Two strictly correlated electrons in a double dot

In the continuous plane, the density ρ is a sum of normalized Gaussians ∝ exp(−a|r − R|²) with centres R on the z axis: weight 1 with a = 1 at z = 0 and weight 1 with a = 0.5 at z = 1.5. At distance d the two electrons repel with 1/d. V is the least mean repulsion of any plan, a joint distribution of their positions with density ρ.

Bounds on V are rounded outwards (lower ones down, upper ones up). Percentages come from the printed numbers.

Let s be the distance from the z axis. Each electron has ⟨z⟩ = 0.75, a variance of 1.31 in z, and ⟨s²⟩ = 0.750. The mean d² is at most about 4(1.31 + 0.750), which would need a fixed centre of mass. As 1/d is falling and convex in d², V ≥ 0.348, which misses by 13% of V (in percentages, the best upper bound below stands for V). Independent electrons would repel by 0.899 (uncertified).

Putting them on opposite sides of the axis keeps ρ and maximizes d² = (z − z′)² + (s + s′)², which leaves a transport problem in the half-plane of (z, s). On a mesh, a plan that pairs cells gives an upper bound. A bilinear Kantorovich potential with u(r) + u(r′) ≤ 1/d everywhere gives V ≥ ∫ρu. Both allow for the curvature of 1/d, at most 2/d³, inside the cells, and for the density beyond the mesh.
cells | V ≥ | V ≤ | gap/V | time
18×6 | 0.351 | 0.409 | 15% | 0.2 s
30×10 | 0.3901 | 0.4023 | 3.1% | 0.5 s
48×16 | 0.3969 | 0.4006 | 0.93% | 3 s
72×24 | 0.39855 | 0.39994 | 0.35% | 23 s
108×36 | 0.39912 | 0.39970 | 0.15% | 240 s

Moving the dots, with their shapes fixed (72×24 cells):
centres | V ≥ | V ≤
0, 0.375 | 0.4655 | 0.4676
0, 0.75 | 0.4499 | 0.4519
0, 2.25 | 0.3387 | 0.3397

The rest is uncertified, from the finest mesh. For an electron at a given z, the table has the density per unit length, the mean number to its left, its partner's mean position and distance, u on and off the axis, and half the Hartree potential on the axis, which an independent partner would give. Only the potentials' slopes are comparable.
z | per length | number to the left | partner's z | distance | u, s = 0 | u, s = 0.7 | ½v_H
−1 | 0.23 | 0.08 | 1.2 | 2.4 | 0.146 | 0.117 | 0.80
−0.5 | 0.49 | 0.26 | 1.5 | 2.4 | 0.235 | 0.198 | 1.08
0 | 0.69 | 0.57 | 1.9 | 2.5 | 0.311 | 0.265 | 1.27
0.5 | 0.68 | 0.92 | 1.7 | 2.7 | 0.368 | 0.303 | 1.28
1 | 0.56 | 1.23 | −0.5 | 2.3 | 0.342 | 0.277 | 1.16
1.5 | 0.46 | 1.48 | −0.3 | 2.4 | 0.251 | 0.210 | 1.01
2 | 0.36 | 1.69 | −0.1 | 2.5 | 0.164 | 0.137 | 0.86
2.5 | 0.24 | 1.84 | 0.1 | 2.7 | 0.087 | 0.068 | 0.71
3 | 0.13 | 1.93 | 0.3 | 2.9 | 0.020 | 0.007 | 0.56

The plan has a correlation coefficient of −0.54 along the axis and −0.63 across it. Its mean d² is 6.48, against the limit of 8.24, and d has mean 2.53 and spread 0.28. With 1.08 electrons below z = 0.75, both lie on one side of it with probability 0.08; the least possible is 0.08, and independence gives 0.50.